Is Seidl's plan optimal for three particles with a Gaussian repulsion?

On a continuous line, the unit cells from x = 0 to 6 have constant densities ρ = A 0.2, B 0.25, C 0.3, D 0.5, E 0.8, F 0.95. Pairs at distance d repel with w = exp(−d²/6.25). V is the least mean repulsion of any plan, a joint distribution of the 3 positions with density ρ.

Bounds on V are rounded outwards (lower ones down, upper ones up), and percentages come from the printed numbers. Numbers after “at least” are rounded down, and those after “within” up, as is the constant κ.

With ∫xρ = 11.8 and ∫x²ρ = 53.800, the mean d² of a pair is at most (53.800 − 139.24/3) ≈ 7.387, which would need a fixed centre of mass. As w is falling and convex in d², V ≥ 0.920.

The running totals of ρ are 0.2, 0.45, 0.75, 1.25, 2.05, 3. Seidl's plan puts particles where they reach t, t + 1 and t + 2, for t uniform in (0, 1), moving linearly through
t | positions | repulsion, at the unrounded positions
0 | 0, 3.5, 4.94 | 0.880
0.05 | 0.25, 3.6, 5 | 0.924
0.2 | 1, 3.9, 5.16 | 1.100
0.25 | 1.2, 4, 5.21 | 1.153
0.45 | 2, 4.25, 5.42 | 1.402
0.75 | 3, 4.63, 5.74 | 1.778
1 | 3.5, 4.94, 6 | 1.921
Integrating over t gives V ≤ 1.443742. The plan would be optimal if w were convex in d, but w is concave below d ≈ 1.77. The tangent at d = 2.81 stays under w down to 0, and using it on that stretch makes w convex and gives V ≥ 1.306052. The two differ because neighbours come within 1.07.

A plan on cell centres becomes a continuous one, with the same distances, when all particles slide together across their cells. This one gives V ≤ 1.491:
probability | cells | d | repulsion, rounded
0.05 | AEE | 4, 4, 0 | 0.07730 + 0.07730 + 1.00000 = 1.15460
0.15 | AEF | 4, 5, 1 | 0.07730 + 0.01832 + 0.85214 = 0.94776
0.25 | BEF | 3, 4, 1 | 0.23693 + 0.07730 + 0.85214 = 1.16637
0.3 | CEF | 2, 3, 1 | 0.52729 + 0.23693 + 0.85214 = 1.61636
0.25 | DDF | 0, 2, 2 | 1.00000 + 0.52729 + 0.52729 = 2.05458

For a lower bound, take any plan and round each coordinate up or down at random, independently and without bias, to a mesh of spacing h. That adds a variance of h²/6 on average, so if w″ ≤ κ the repulsion rises by at most κh²/6 for each pair, or κh²/2 in all. Here w″ peaks at d² = 9.375, and κ = 0.143 suffices. Whatever the plan, each cell's weight goes equally to its ends, giving node occupations m. So for any potential u on the nodes, the rounded plan costs at least the mesh bound, Σmu + min(repulsion − Σu), minimized over all their configurations. For h = 1, with an optimal u rounded:
x = 0, 1, 2, 3, 4, 5, 6: m = 0.1, 0.225, 0.275, 0.4, 0.65, 0.875, 0.475; u = 0, 0.219, 0.538, 1.052, 1.491, 1.479, 1.095
Rounded down, Σmu is 3.4014 and the minimum is −2.0227, with particles at 1, 4 and 5.

Finer meshes, with upper bounds from sliding plans across cells of side h (the best of which stands for V in gap/V), give
h | nodes | mesh bound | κh²/2, rounded up | V ≥ | V ≤ | gap/V | time
1 | 7 | 1.378 | 0.072 | 1.306 | 1.491 | 13% | 0.01 s
1/2 | 13 | 1.417 | 0.018 | 1.399 | 1.442 | 3.0% | <0.01 s
1/4 | 25 | 1.4242 | 0.0045 | 1.4197 | 1.4301 | 0.73% | 0.01 s
1/8 | 49 | 1.42625 | 0.00112 | 1.42513 | 1.42776 | 0.18% | 0.03 s
1/16 | 97 | 1.42677 | 0.00028 | 1.42649 | 1.42715 | 0.046% | 0.1 s
1/32 | 193 | 1.426902 | 0.000070 | 1.426832 | 1.426999 | 0.012% | 1 s

In the finest mesh plan, particles can coincide, and the centre of mass has variance 0.20, against 0.33 in Seidl's. A particle's mean distance to its nearest neighbour, by its cell, is (uncertified)
cell | A | B | C | D | E | F
Seidl's plan | 3.20 | 2.59 | 1.94 | 1.43 | 1.15 | 1.17
mesh plan | 3.40 | 3.00 | 2.12 | 0.81 | 0.85 | 1.24

The best of these bounds are 1.426832 ≤ V ≤ 1.426999, so Seidl's plan is too high by at least 1.1%. Changing the range in w = exp(−d²/s), and taking the better of the mesh h = 1/16 and the bounds from Seidl's plan:
s | V ≥ | V ≤ | Seidl's plan | which is
1 | 0.28339 | 0.28363 | 0.28363 | within 0.085%, but not proved optimal
2.25 | 0.7154100 | 0.7164738 | 0.7171770 | too high by at least 0.098%
16 | 2.0772 | 2.0777 | 2.1244 | too high by at least 2.2%
56.25 | 2.6595 | 2.6597 | 2.6906 | too high by at least 1.1%